NH₂⁷⁺ as a symmetric line: a lower bound from the local energy of a Jastrow function, built term by term from a shortlist

Two electrons move around these fixed nuclei, with positions (x, y, z) in bohr:
  1: charge 7 at (0, 0, 0)
  2: charge 1 at (0, 0, 0.6)
  3: charge 1 at (0, 0, −0.6)
E is the ground-state energy. In atomic units, without the constant repulsion between the nuclei, H = −∇²/2 + V, where ∇ acts on the coordinates of both electrons, u is the distance between them, and V is 1/u plus the sum over electrons and nuclei of −(charge)/(distance). Write Δ for ∇².
A variational calculation with many Gaussians gives −51.445, a little above E (computed). The task is to prove a lower bound without a basis set.

Terms that are alike share a coefficient, and are written as sums:
  Σ is over all the nuclei
  Σ_A is over nucleus 1
  Σ_B is over nuclei 2 and 3
  Σ_K is over the pairs (1, 2) and (1, 3), 0.60 apart
  Σ_L is over the pair (2, 3), 1.2 apart
Inside a sum, a is an electron's distance from the first nucleus and b from the second. So |∇a| = 1 and Δa = 2/a, and c = ∇a·∇b is the cosine of the angle between the directions to the two nuclei. Also r² = x² + y² + z². A term for one electron stands for its sum over both.
Terms for both electrons depend on u and, inside a sum, on the electrons' distances a₁ and a₂ from the nucleus, on Hylleraas's coordinates s = a₁ + a₂ and t = a₁ − a₂, and on the scalar product h of their positions measured from it. In those terms p = a₁a₂, and c is instead h/p, the cosine of the angle between the electrons. Then
  |∇s|² = 2, |∇t|² = 2, |∇u|² = 2, |∇h|² = (s² + t²)/2, ∇s·∇t = 0, ∇s·∇u = s(1 − c)/u, ∇s·∇h = sc, ∇t·∇u = t(1 + c)/u, ∇t·∇h = −tc, ∇u·∇h = −u, Δs = 2s/p, Δt = −2t/p, Δu = 4/u, Δh = 0.

The local energy of φ = exp(−S) is
  W = Hφ/φ = V + ΔS/2 − |∇S|²/2.
For any state ψ, integration by parts gives ⟨ψ|H − W|ψ⟩ = ∫|∇ψ − ψ∇φ/φ|²/2 ≥ 0, so E ≥ inf W (Barta's inequality). Here S must be finite inside the region. It may have cusps, but no kink across a surface, which would add a delta function to W. W is concave in the coefficients of S, so optimizing them is a convex problem with one constraint for each configuration, and only a few constraints are active. Adding a multiple of f to S changes W at the rate Δf/2 − ∇S·∇f. It can raise the best bound by at most its coefficient times the sum of these rates, weighted by the active constraints' Lagrange multipliers. Limits are for ε → 0⁺. Where W diverges, the constraint is that its leading coefficient is not negative, and the rates are those of that coefficient. The rates use the printed coefficients. Multipliers and optimized values are only computed. The multipliers add up to 1, apart from those where W diverges, and negligible ones are left out. “Proved” means that W ≥ the bound was verified for all configurations by interval arithmetic on boxes, with 1/r as a coordinate far away, and with each pole bounded through its coefficient. In six dimensions that is costly, so only the last S is proved. To keep it affordable, the optimization holds the coefficient of each pole at a nucleus above 0.084, and that of 1/u above 0.15. The proved bound is rounded down, and the gaps and the final percentage come from the printed energies.

Start with S = α Σ_A(a) + β Σ_B(a), a product of orbitals on all the nuclei. W's poles at the nuclei must not be negative, so α ≥ 7 and β ≥ 1. But far away all the ∇a are parallel, so |∇S|² tends to at least 162, and the best bound is only −81. S needs each cusp only near its own nucleus.

The first new term comes from a scan of logarithms and reciprocals of sums over the nuclei, with constants sized from the charges and the variational calculation. Every candidate in turn is added, with all the coefficients roughly optimized, and one is picked by how much of the gap to the computed E it closes, with a penalty for its length. The other candidates shown are sampled afterwards, favouring those that gain, but leaving out any that beat it or nearly tie.

Round 1. About 60 candidates are tried for a term γf, including these:
  f = ln(0.7 Σ_A(exp(−6a)) + Σ_B(exp(−6a))).
  f = ln(2 Σ_A(exp(−4a)) + Σ_B(exp(−4a))).
  f = ln(Σ(1/(1 + a)²)), for which, with m for the sum, ∇m = Σ((−2/(1 + a)³)∇a), Δm = Σ(6/(1 + a)⁴ − 4/(a(1 + a)³)) and Δf = Δm/m − |∇m|²/m².
  f = ln(Σ(1/(1 + a)⁴)), for which, with m for the sum, ∇m = Σ((−4/(1 + a)⁵)∇a), Δm = Σ(20/(1 + a)⁶ − 8/(a(1 + a)⁵)) and Δf = Δm/m − |∇m|²/m².
  f = ln(0.7 Σ_A(exp(−8a)) + Σ_B(exp(−8a))).
With all the coefficients optimized again:
  f | best γ | bound
  ln(0.7 Σ_A(exp(−6a)) + Σ_B(exp(−6a))) | −0.20 | −54.5
  ln(2 Σ_A(exp(−4a)) + Σ_B(exp(−4a))) | −0.37 | −54.0
  ln(Σ(1/(1 + a)²)) | −1.3 | −55.0
  ln(Σ(1/(1 + a)⁴)) | −0.41 | −54.6
  ln(0.7 Σ_A(exp(−8a)) + Σ_B(exp(−8a))) | −0.14 | −55.1
Keep ln(2 Σ_A(exp(−4a)) + Σ_B(exp(−4a))), so that S = α Σ_A(a) + β Σ_B(a) + γ ln(2 Σ_A(exp(−4a)) + Σ_B(exp(−4a))).
Refined further, the optimum has γ ≈ −0.367, β ≈ −0.149 and α ≈ 5.74, and before rounding gives inf W ≈ −54 (computed), which leaves a gap of 2.6 to the computed E.
At the optimum, the active constraints are:
  (1) electron 1 at (0.18, 0, −0.14), 0.23 from nucleus 1; electron 2 at (−0.18, 0, 0.14), 0.23 from nucleus 1; u ≈ 0.46: multiplier 1
  (2) electron 1 at (ε, 0, 0), on nucleus 1; electron 2 at (−0.2, 0, 1.7), 1.1 from nucleus 2; u ≈ 1.7: εW → α − 3.67γ − 7 (to three digits), multiplier 4.9
  (3) electron 1 at (ε, 0, 0.6), on nucleus 2; electron 2 at (1/ε, 0, −0.2/ε), far away: εW → β − 3.36γ − 1 (to three digits), multiplier 0.14

Later terms often gain nothing until others are there, so a larger search, which is not shown, first makes a shortlist. From about 240 simple terms, sized in the same way, it adds many to S, picking each to reduce the mean square of W's shortfall below a goal near the computed E. It then drops the least useful of them until nine are left, and repeats the adding and dropping twice more.
The later rounds go back to the S of round 1, and only decide in what order to add these terms, and when to stop. Each optimizes roughly with every unused one, then fully with the three that look best, and keeps the best of those. Their pairs are tried too, and the best pair is kept instead if it does clearly better and none of the three gains much alone. Only then are the pairs shown, without near-ties. A few other terms are drawn at random for comparison. They are never kept, and are left out if they nearly tie with the best of the three, or beat it.

Round 2. The shortlist has nine candidates for a term δf, and these look best:
  f = Σ_K(ln(0.01 + ab)), Δf = Σ_K(2a/(b(0.01 + ab)) + 2b/(a(0.01 + ab)) + 2c/(0.01 + ab) − a²/(0.01 + ab)² − b²/(0.01 + ab)² − 2abc/(0.01 + ab)²).
  f = u/(0.5 + u), Δf = 4/(u(0.5 + u)) − 8/(0.5 + u)² + 4u/(0.5 + u)³.
  f = Σ(ln(1 + s + u)), Δf = Σ(4/(u(1 + s + u)) + 2s/(p(1 + s + u)) − 4/(1 + s + u)² − 2s(1 − c)/(u(1 + s + u)²)).
Others, for comparison:
  f = Σ(u³/(1 + s)³), Δf = Σ(24u/(1 + s)³ − 18su(1 − c)/(1 + s)⁴ − 6su³/(p(1 + s)⁴) + 24u³/(1 + s)⁵).
  f = Σ(u/(0.2 + s)²), Δf = Σ(4/(u(0.2 + s)²) − 4s(1 − c)/(u(0.2 + s)³) − 4su/(p(0.2 + s)³) + 12u/(0.2 + s)⁴).
With all the coefficients optimized again:
  f | rates at (1), (2), (3) | weighted sum | best δ | bound
  Σ_K(ln(0.01 + ab)) | −74, 120, 60 | 520 | 0.00080 | −53.63
  u/(0.5 + u) | −6.2, 0, 0 | −6.2 | −0.21 | −52.94
  Σ(ln(1 + s + u)) | −16, 0.23, 0 | −15 | −0.10 | −53.22
  Σ(u³/(1 + s)³) | −1.9, −0.28, 0 | −3.3 | −0.21 | −53.67
  Σ(u/(0.2 + s)²) | −13, −0.49, 0 | −15 | −0.016 | −53.78
Keep u/(0.5 + u), so that S = α Σ_A(a) + β Σ_B(a) + γ ln(2 Σ_A(exp(−4a)) + Σ_B(exp(−4a))) + δu/(0.5 + u).
Refined further, the optimum has δ ≈ −0.209, γ ≈ −0.386, β ≈ −0.213 and α ≈ 5.67, and before rounding gives inf W ≈ −52.94 (computed), which leaves a gap of 1.5.
At the optimum, the active constraints are:
  (1) electron 1 at (0.07, 0, 0.053), 0.088 from nucleus 1; electron 2 at (0.419, 0, 0.136), 0.44 from nucleus 1; u ≈ 0.36: multiplier 0.75
  (2) electron 1 at (0, 0, −0.2), 0.20 from nucleus 1; electron 2 at (0, 0, 0.2), 0.20 from nucleus 1; u ≈ 0.40: multiplier 0.25
  (3) electron 1 at (ε, 0, 0), on nucleus 1; electron 2 at (−0.2, 0, 1.7), 1.1 from nucleus 2; u ≈ 1.7: εW → α − 3.67γ − 7 (to three digits), multiplier 0.8
  (4) electron 1 at (ε, 0, 0.6), on nucleus 2; electron 2 at (1/ε, 0, −0.2/ε), far away: εW → β − 3.36γ − 1 (to three digits), multiplier 0.25

Round 3. The shortlist has eight candidates for a term ηf, and these look best:
  f = Σ_L(ln(0.1 + ab)), Δf = Σ_L(2a/(b(0.1 + ab)) + 2b/(a(0.1 + ab)) + 2c/(0.1 + ab) − a²/(0.1 + ab)² − b²/(0.1 + ab)² − 2abc/(0.1 + ab)²).
  f = Σ_L((a − b)²/(a + b)²), Δf = Σ_L(4(a − b)/(a(a + b)²) − 4(a − b)/(b(a + b)²) + 4(1 − c)/(a + b)² − 4(a − b)²/(a(a + b)³) − 4(a − b)²/(b(a + b)³) + 12(1 + c)(a − b)²/(a + b)⁴).
  f = Σ_A(t²/(0.3 + u)), Δf = Σ_A(4/(0.3 + u) − 4t²/(p(0.3 + u)) − 4t²(2 + c)/(u(0.3 + u)²) + 4t²/(0.3 + u)³).
Others, for comparison:
  f = Σ_K(ab/(a + b)), Δf = Σ_K(2a/(b(a + b)) + 2b/(a(a + b)) + 2c/(a + b) − 2a(2 + c)/(a + b)² − 2b(2 + c)/(a + b)² + 4ab(1 + c)/(a + b)³).
  f = Σ_A(t²/(0.3 + s)), Δf = Σ_A(4/(0.3 + s) − 4t²/(p(0.3 + s)) − 2st²/(p(0.3 + s)²) + 4t²/(0.3 + s)³).
  f = Σ_B(h/(0.2 + s)), Δf = Σ_B(−2hs/(p(0.2 + s)²) − 2sc/(0.2 + s)² + 4h/(0.2 + s)³).
With all the coefficients optimized again:
  f | rates at (1), (2), (3), (4) | weighted sum | best η | bound
  Σ_L(ln(0.1 + ab)) | −5.3, 19, 0, 12 | 3.8 | 0.065 | −52.87
  Σ_L((a − b)²/(a + b)²) | 2.3, −12, 0, −3.3 | −2.1 | −0.073 | −52.84
  Σ_A(t²/(0.3 + u)) | −10, 2.9, −1.7, 0 | −8.1 | −0.033 | −52.81
  Σ_K(ab/(a + b)) | −0.19, −5.8, 2.0, 1.0 | 0.26 | no gain (meaning under about 1% of what is left to gain)
  Σ_A(t²/(0.3 + s)) | −4.5, 2.9, −2.4, 0 | −4.6 | −0.057 | −52.88
  Σ_B(h/(0.2 + s)) | −4.1, 1.8, 0, 0 | −2.6 | −0.030 | −52.87
Some pairs, as ηf + ζg:
  f | g | best η, ζ | bound
  Σ_A(t²/(0.3 + u)) | Σ_L((a − b)²/(a + b)²) | −0.035, −0.098 | −52.69
  Σ_L((a − b)²/(a + b)²) | Σ_L(ln(0.1 + ab)) | −0.078, −0.0042 | −52.84
  Σ_A(t²/(0.3 + u)) | Σ_L(ln(0.1 + ab)) | −0.028, 0.079 | −52.74
Keep Σ_A(t²/(0.3 + u)) and Σ_L((a − b)²/(a + b)²), so that S = α Σ_A(a) + β Σ_B(a) + γ ln(2 Σ_A(exp(−4a)) + Σ_B(exp(−4a))) + δu/(0.5 + u) + η Σ_A(t²/(0.3 + u)) + ζ Σ_L((a − b)²/(a + b)²).
Refined further, the optimum has ζ ≈ −0.101, η ≈ −0.0351, δ ≈ −0.213, γ ≈ −0.321, β ≈ −0.262 and α ≈ 5.91, and before rounding gives inf W ≈ −52.69 (computed), which leaves a gap of 1.2.
At the optimum, the active constraints are:
  (1) electron 1 at (−0.17, 0, 0.14), 0.22 from nucleus 1; electron 2 at (0.17, 0, −0.14), 0.22 from nucleus 1; u ≈ 0.44: multiplier 0.75
  (2) electron 1 at (0.07, 0, 0.05), 0.086 from nucleus 1; electron 2 at (0.29, 0, 0.15), 0.33 from nucleus 1; u ≈ 0.24: multiplier 0.2
  (3) electron 1 at (0, 0, 0.11), 0.11 from nucleus 1; electron 2 at (0, 0, 0.72), 0.12 from nucleus 2; u ≈ 0.61: multiplier 0.05
  (4) electron 1 at (0.13, 0, 0.21), 0.25 from nucleus 1; electron 2 at (0.13 − 0.4ε, 0.4ε, 0.21 + 0.8ε), 0.25 from nucleus 1; u → 0: εW → 4.08δ + 1.02 (to three digits), multiplier 0.85
  (5) electron 1 at (ε², 0, 0), on nucleus 1; electron 2 at (0.5ε, 0, 0.9ε), on nucleus 1; u → 0: ε²W → α − 3.67γ − 7 (to three digits), multiplier 3.2

Round 4. The shortlist has six candidates for a term κf, and these look best:
  f = Σ_K(ln(0.01 + ab)).
  f = Σ(ln(1 + s + u)).
  f = Σ_L((a − b)⁴), Δf = Σ_L(8(a − b)³/a − 8(a − b)³/b + 24(1 − c)(a − b)²).
Others, for comparison:
  f = Σ_B(u/(0.3 + s)), Δf = Σ_B(4/(u(0.3 + s)) − 2s(1 − c)/(u(0.3 + s)²) − 2su/(p(0.3 + s)²) + 4u/(0.3 + s)³).
  f = Σ_K(ln(0.1 + (a − b)²)), Δf = Σ_K(4(a − b)/(a(0.1 + (a − b)²)) − 4(a − b)/(b(0.1 + (a − b)²)) + 4(1 − c)/(0.1 + (a − b)²) + 8(a − b)²(c − 1)/(0.1 + (a − b)²)²).
  f = Σ(ln(0.2 + s)), Δf = Σ(2s/(p(0.2 + s)) − 2/(0.2 + s)²).
With all the coefficients optimized again:
  f | rates at (1), (2), (3), (4), (5) | weighted sum | best κ | bound
  Σ_K(ln(0.01 + ab)) | −71, −40, −59, 0, 120 | 320 | 0.0017 | −52.33
  Σ(ln(1 + s + u)) | −15, 12, 3.0, 3.3, 1.0 | −2.7 | −0.052 | −52.61
  Σ_L((a − b)⁴) | 1.9, 1.2, −52, 0, 0 | −0.94 | −0.094 | −52.66
  Σ_B(u/(0.3 + s)) | −11, 11, −1.8, 2.9, 0 | −3.7 | no gain
  Σ_K(ln(0.1 + (a − b)²)) | 33, −5.3, −21, 0, −5.2 | 6 | 0.015 | −52.64
  Σ(ln(0.2 + s)) | −9.7, −1.3, 2.1, 0, 5.0 | 8.6 | 0.032 | −52.53
Keep Σ_K(ln(0.01 + ab)), so that S = α Σ_A(a) + β Σ_B(a) + γ ln(2 Σ_A(exp(−4a)) + Σ_B(exp(−4a))) + δu/(0.5 + u) + η Σ_A(t²/(0.3 + u)) + ζ Σ_L((a − b)²/(a + b)²) + κ Σ_K(ln(0.01 + ab)).
Refined further, the optimum has κ ≈ 0.00173, ζ ≈ 0.00414, η ≈ −0.139, δ ≈ −0.208, γ ≈ −0.319, β ≈ −0.0804 and α ≈ 5.72, and before rounding gives inf W ≈ −52.33 (computed), which leaves a gap of 0.89.
At the optimum, the active constraints are:
  (1) electron 1 at (−0.14, 0, 0.09), 0.17 from nucleus 1; electron 2 at (0.32, 0, −0.08), 0.33 from nucleus 1; u ≈ 0.49: multiplier 0.61
  (2) electron 1 at (0, 0, 0.043), 0.043 from nucleus 1; electron 2 at (0, 0, 0.151), 0.15 from nucleus 1; u ≈ 0.11: multiplier 0.21
  (3) electron 1 at (−0.19, 0, 0.11), 0.22 from nucleus 1; electron 2 at (0.19, 0, −0.11), 0.22 from nucleus 1; u ≈ 0.44: multiplier 0.15
  (4) electron 1 at (0, 0, 0.66), 0.060 from nucleus 2; electron 2 at (0, 0, −0.13), 0.13 from nucleus 1; u ≈ 0.79: multiplier 0.03
  (5) electron 1 at (ε, 0, 0.6), on nucleus 2; electron 2 at (0.05, 0, −0.15), 0.16 from nucleus 1; u ≈ 0.75: εW → β − 3.36γ − 3.33ζ + 60κ − 1 (to three digits), multiplier 0.12

Round 5. The shortlist has five candidates for a term νf, and these look best:
  f = Σ_A(t²u/(0.2 + s)³), Δf = Σ_A(4t²(2 + c)/(u(0.2 + s)³) + 4u/(0.2 + s)³ − 4t²u/(p(0.2 + s)³) + 6st²(c − 1)/(u(0.2 + s)⁴) − 6st²u/(p(0.2 + s)⁴) + 24t²u/(0.2 + s)⁵).
  f = Σ_L((a − b)⁴).
  f = Σ(ln(1 + s + u)).
Others, for comparison:
  f = Σ_A(u/(0.3 + s)²), Δf = Σ_A(4/(u(0.3 + s)²) − 4s(1 − c)/(u(0.3 + s)³) − 4su/(p(0.3 + s)³) + 12u/(0.3 + s)⁴).
  f = Σ_K(a/(0.5 + b)), Δf = Σ_K(2/(a(0.5 + b)) − 2a/(b(0.5 + b)²) − 2c/(0.5 + b)² + 2a/(0.5 + b)³).
With all the coefficients optimized again:
  f | rates at (1), (2), (3), (4), (5) | weighted sum | best ν | bound
  Σ_A(t²u/(0.2 + s)³) | 1.9, 7.3, 3.4, −2.7, 0 | 3.1 | 0.025 | −52.28
  Σ_L((a − b)⁴) | 0.89, 0.83, 1.5, −110, −6.9 | −3.2 | −0.060 | −52.23
  Σ(ln(1 + s + u)) | −16, 46, −16, −12, 0.40 | −2.8 | −0.043 | −52.26
  Σ_A(u/(0.3 + s)²) | −6.4, 61, −8.0, −3.7, 0 | 7.6 | 0.0044 | −52.31
  Σ_K(a/(0.5 + b)) | −7.18, 29.5, −7.72, −30.2, −2.40 | −0.54 | no gain
Keep Σ_L((a − b)⁴), so that S = α Σ_A(a) + β Σ_B(a) + γ ln(2 Σ_A(exp(−4a)) + Σ_B(exp(−4a))) + δu/(0.5 + u) + η Σ_A(t²/(0.3 + u)) + ζ Σ_L((a − b)²/(a + b)²) + κ Σ_K(ln(0.01 + ab)) + ν Σ_L((a − b)⁴).
Refined further, the optimum has ν ≈ −0.0596, κ ≈ 0.00308, ζ ≈ −0.0276, η ≈ −0.164, δ ≈ −0.205, γ ≈ −0.163, β ≈ −0.0331 and α ≈ 6.23, and before rounding gives inf W ≈ −52.23 (computed), which leaves a gap of 0.79.
At the optimum, the active constraints are:
  (1) electron 1 at (−0.12, 0, 0.1), 0.16 from nucleus 1; electron 2 at (0.29, 0, −0.2), 0.35 from nucleus 1; u ≈ 0.51: multiplier 0.8
  (2) electron 1 at (0.023, 0, 0.031), 0.039 from nucleus 1; electron 2 at (0.08, 0, 0.107), 0.13 from nucleus 1; u ≈ 0.095: multiplier 0.17
  (3) electron 1 at (0, 0, 0.7), 0.10 from nucleus 2; electron 2 at (0, 0, −0.13), 0.13 from nucleus 1; u ≈ 0.83: multiplier 0.03

Round 6. The shortlist has four candidates for a term τf, and these look best:
  f = Σ(ln(1 + s + u)).
  f = Σ_A(t²u/(0.2 + s)³).
  f = ln(0.03 Σ_A(exp(−6a)) + Σ_B(exp(−6a))).
One term drawn for comparison is left out, because its weighted sum of rates is unreliable.
With all the coefficients optimized again:
  f | rates at (1), (2), (3) | weighted sum | best τ | bound
  Σ(ln(1 + s + u)) | −15.5, 52.8, −14.5 | −3.9 | −0.069 | −52.05
  Σ_A(t²u/(0.2 + s)³) | 1.3, 7.5, −2.8 | 2.2 | 0.018 | −52.21
  ln(0.03 Σ_A(exp(−6a)) + Σ_B(exp(−6a))) | 1.9, −34, −38 | −5.4 | −0.034 | −52.13
Keep Σ(ln(1 + s + u)), so that S = α Σ_A(a) + β Σ_B(a) + γ ln(2 Σ_A(exp(−4a)) + Σ_B(exp(−4a))) + δu/(0.5 + u) + η Σ_A(t²/(0.3 + u)) + ζ Σ_L((a − b)²/(a + b)²) + κ Σ_K(ln(0.01 + ab)) + ν Σ_L((a − b)⁴) + τ Σ(ln(1 + s + u)).
Refined further, the optimum has τ ≈ −0.0689, ν ≈ −0.0947, κ ≈ 0.002, ζ ≈ −0.114, η ≈ −0.185, δ ≈ −0.106, γ ≈ −0.0611, β ≈ −0.0653 and α ≈ 6.69, and before rounding gives inf W ≈ −52.05 (computed), which leaves a gap of 0.61.
At the optimum, the active constraints are:
  (1) electron 1 at (0.12, 0, 0.07), 0.14 from nucleus 1; electron 2 at (−0.23, 0, 0.22), 0.32 from nucleus 1; u ≈ 0.38: multiplier 0.55
  (2) electron 1 at (0.035, 0, 0.026), 0.044 from nucleus 1; electron 2 at (0.121, 0, 0.114), 0.17 from nucleus 1; u ≈ 0.12: multiplier 0.2
  (3) electron 1 at (0.16, 0, −0.15), 0.22 from nucleus 1; electron 2 at (−0.16, 0, 0.15), 0.22 from nucleus 1; u ≈ 0.44: multiplier 0.16
  (4) electron 1 at (−0.26, 0, 0.18), 0.32 from nucleus 1; electron 2 at (0.8/ε, 0, −0.6/ε), far away: multiplier 0.06
  (5) electron 1 at (0, 0, 0.72), 0.12 from nucleus 2; electron 2 at (0.15, 0, −0.1), 0.18 from nucleus 1; u ≈ 0.83: multiplier 0.03
  (6) electron 1 at (ε², 0, 0), on nucleus 1; electron 2 at (0.9ε, 0, 0.5ε), on nucleus 1; u → 0: ε²W → α − 3.67γ + 120κ + τ − 7 (to three digits), multiplier 0.065

Round 7. The shortlist has three candidates for a term ξf:
  f = Σ_A(t²u/(0.2 + s)³).
  f = ln(0.03 Σ_A(exp(−6a)) + Σ_B(exp(−6a))).
  f = Σ_L(ln(0.1 + ab)).
Others, for comparison:
  f = Σ(h²/(0.2 + s)⁴), Δf = Σ((s² + t²)/(0.2 + s)⁴ − 8h²s/(p(0.2 + s)⁵) − 16hsc/(0.2 + s)⁵ + 40h²/(0.2 + s)⁶).
  f = z²/(0.1 + r²)², Δf = 2/(0.1 + r²)² − 28z²/(0.1 + r²)³ + 24r²z²/(0.1 + r²)⁴.
  f = Σ_A(u²/(1 + s + u)²), Δf = Σ_A(12/(1 + s + u)² − 8s(1 − c)/(1 + s + u)³ − 24u/(1 + s + u)³ − 4su²/(p(1 + s + u)³) + 12su(1 − c)/(1 + s + u)⁴ + 24u²/(1 + s + u)⁴).
  f = Σ_A(√(0.1 + a²)), Δf = Σ_A(3/√(0.1 + a²) − a²/((0.1 + a²)√(0.1 + a²))).
With all the coefficients optimized again:
  f | rates at (1), (2), (3), (4), (5), (6) | weighted sum | best ξ | bound
  Σ_A(t²u/(0.2 + s)³) | 1.8, 6.2, 3.4, 0, 1.0, 0 | 2.8 | 0.062 | −51.90
  ln(0.03 Σ_A(exp(−6a)) + Σ_B(exp(−6a))) | −3.6, −22, −11, 41, −5.2, −2.1 | −6.0 | −0.029 | −51.98
  Σ_L(ln(0.1 + ab)) | 0.13, 3.5, 2.5, −2.8, −6.5, 0 | 0.81 | 0.061 | −52.03
  Σ(h²/(0.2 + s)⁴) | 1.15, −1.66, −0.927, 0, −0.387, 0 | 0.14 | no gain
  z²/(0.1 + r²)² | −9.9, 22, −91, −6.6, −0.90, 0 | −16 | no gain
  Σ_A(u²/(1 + s + u)²) | −0.73, 2.7, −1.5, 0, −0.99, 0 | −0.13 | −0.39 | −52.02
  Σ_A(√(0.1 + a²)) | −0.46, 4.6, −0.59, −9.0, −4.5, 0 | −0.10 | no gain
Keep Σ_A(t²u/(0.2 + s)³), so that S = α Σ_A(a) + β Σ_B(a) + γ ln(2 Σ_A(exp(−4a)) + Σ_B(exp(−4a))) + δu/(0.5 + u) + η Σ_A(t²/(0.3 + u)) + ζ Σ_L((a − b)²/(a + b)²) + κ Σ_K(ln(0.01 + ab)) + ν Σ_L((a − b)⁴) + τ Σ(ln(1 + s + u)) + ξ Σ_A(t²u/(0.2 + s)³).
Refined further, the optimum has ξ ≈ 0.0624, τ ≈ −0.069, ν ≈ −0.083, κ ≈ 0.00155, ζ ≈ −0.13, η ≈ −0.187, δ ≈ −0.141, γ ≈ −0.0975, β ≈ −0.116 and α ≈ 6.61, and before rounding gives inf W ≈ −51.9 (computed), which leaves a gap of 0.46.

Round 8. The shortlist has two candidates for a term θf:
  f = Σ_L(ln(0.1 + ab)).
  f = ln(0.03 Σ_A(exp(−6a)) + Σ_B(exp(−6a))).
Another, for comparison:
  f = Σ(1/((0.03 + a₁²)(0.03 + a₂²))).
With all the coefficients optimized again:
  f | best θ | bound
  Σ_L(ln(0.1 + ab)) | 0.052 | −51.89
  ln(0.03 Σ_A(exp(−6a)) + Σ_B(exp(−6a))) | −0.032 | −51.81
  Σ(1/((0.03 + a₁²)(0.03 + a₂²))) | no gain
Keep ln(0.03 Σ_A(exp(−6a)) + Σ_B(exp(−6a))), so that S = α Σ_A(a) + β Σ_B(a) + γ ln(2 Σ_A(exp(−4a)) + Σ_B(exp(−4a))) + δu/(0.5 + u) + η Σ_A(t²/(0.3 + u)) + ζ Σ_L((a − b)²/(a + b)²) + κ Σ_K(ln(0.01 + ab)) + ν Σ_L((a − b)⁴) + τ Σ(ln(1 + s + u)) + ξ Σ_A(t²u/(0.2 + s)³) + θ ln(0.03 Σ_A(exp(−6a)) + Σ_B(exp(−6a))).
Refined further, the optimum has θ ≈ −0.032, ξ ≈ 0.0673, τ ≈ −0.0682, ν ≈ −0.144, κ ≈ 0.00125, ζ ≈ −0.00975, η ≈ −0.184, δ ≈ −0.145, γ ≈ −0.0128, β ≈ −0.189 and α ≈ 6.89, and before rounding gives inf W ≈ −51.81 (computed), which leaves a gap of 0.37.
At the optimum, the active constraints with the largest multipliers, apart from those where W diverges, are:
  (1) electron 1 at (0.07, 0, −0.06), 0.092 from nucleus 1; electron 2 at (−0.27, 0, 0.29), 0.40 from nucleus 1; u ≈ 0.49: multiplier 0.39
  (2) electron 1 at (0.02, 0.13, 0.05), 0.14 from nucleus 1; electron 2 at (0.23, 0, 0.01), 0.23 from nucleus 1; u ≈ 0.25: multiplier 0.21
  (3) electron 1 at (−0.02, 0.11, 0.06), 0.13 from nucleus 1; electron 2 at (0.18, 0, 0.21), 0.28 from nucleus 1; u ≈ 0.27: multiplier 0.17
  (4) electron 1 at (0.03, 0, 0.06), 0.067 from nucleus 1; electron 2 at (0.12, 0, 0.14), 0.18 from nucleus 1; u ≈ 0.12: multiplier 0.16

Round 9. The shortlist has one candidate for a term ωf:
  f = Σ_L(ln(0.1 + ab)).
Others, for comparison:
  f = ln(Σ(1/(0.1 + a²))), for which, with m for the sum, ∇m = Σ((−2a/(0.1 + a²)²)∇a), Δm = Σ(8a²/(0.1 + a²)³ − 6/(0.1 + a²)²) and Δf = Δm/m − |∇m|²/m².
  f = Σ_A(h/(0.2 + s)²), Δf = Σ_A(−4hs/(p(0.2 + s)³) − 4sc/(0.2 + s)³ + 12h/(0.2 + s)⁴).
With all the coefficients optimized again:
  f | best ω | bound
  Σ_L(ln(0.1 + ab)) | 0.089 | −51.74
  ln(Σ(1/(0.1 + a²))) | −0.016 | −51.79
  Σ_A(h/(0.2 + s)²) | no gain
Keep Σ_L(ln(0.1 + ab)), so that S = α Σ_A(a) + β Σ_B(a) + γ ln(2 Σ_A(exp(−4a)) + Σ_B(exp(−4a))) + δu/(0.5 + u) + η Σ_A(t²/(0.3 + u)) + ζ Σ_L((a − b)²/(a + b)²) + κ Σ_K(ln(0.01 + ab)) + ν Σ_L((a − b)⁴) + τ Σ(ln(1 + s + u)) + ξ Σ_A(t²u/(0.2 + s)³) + θ ln(0.03 Σ_A(exp(−6a)) + Σ_B(exp(−6a))) + ω Σ_L(ln(0.1 + ab)).
Refined further, the optimum has ω ≈ 0.0885, θ ≈ −0.026, ξ ≈ 0.0682, τ ≈ −0.0791, ν ≈ −0.0946, κ ≈ 0.00173, ζ ≈ 0.113, η ≈ −0.209, δ ≈ −0.127, γ ≈ −0.0569, β ≈ −0.191 and α ≈ 6.69, and before rounding gives inf W ≈ −51.743 (computed), which leaves a gap of 0.30.

With the coefficients rounded one at a time, optimizing the rest again, and with room left for the interval arithmetic,
  S = 6.708 Σ_A(a) − 0.193 Σ_B(a) − 0.05 ln(2 Σ_A(exp(−4a)) + Σ_B(exp(−4a))) − 0.125u/(0.5 + u) − 0.22 Σ_A(t²/(0.3 + u)) + 0.11 Σ_L((a − b)²/(a + b)²) + 0.002 Σ_K(ln(0.01 + ab)) − 0.1 Σ_L((a − b)⁴) − 0.08 Σ(ln(1 + s + u)) + 0.07 Σ_A(t²u/(0.2 + s)³) − 0.026 ln(0.03 Σ_A(exp(−6a)) + Σ_B(exp(−6a))) + 0.09 Σ_L(ln(0.1 + ab))
is proved to give E ≥ −51.77. Without the electrons' repulsion the energy would be −55.67 (computed), so the bound recovers about 92% of what the repulsion adds.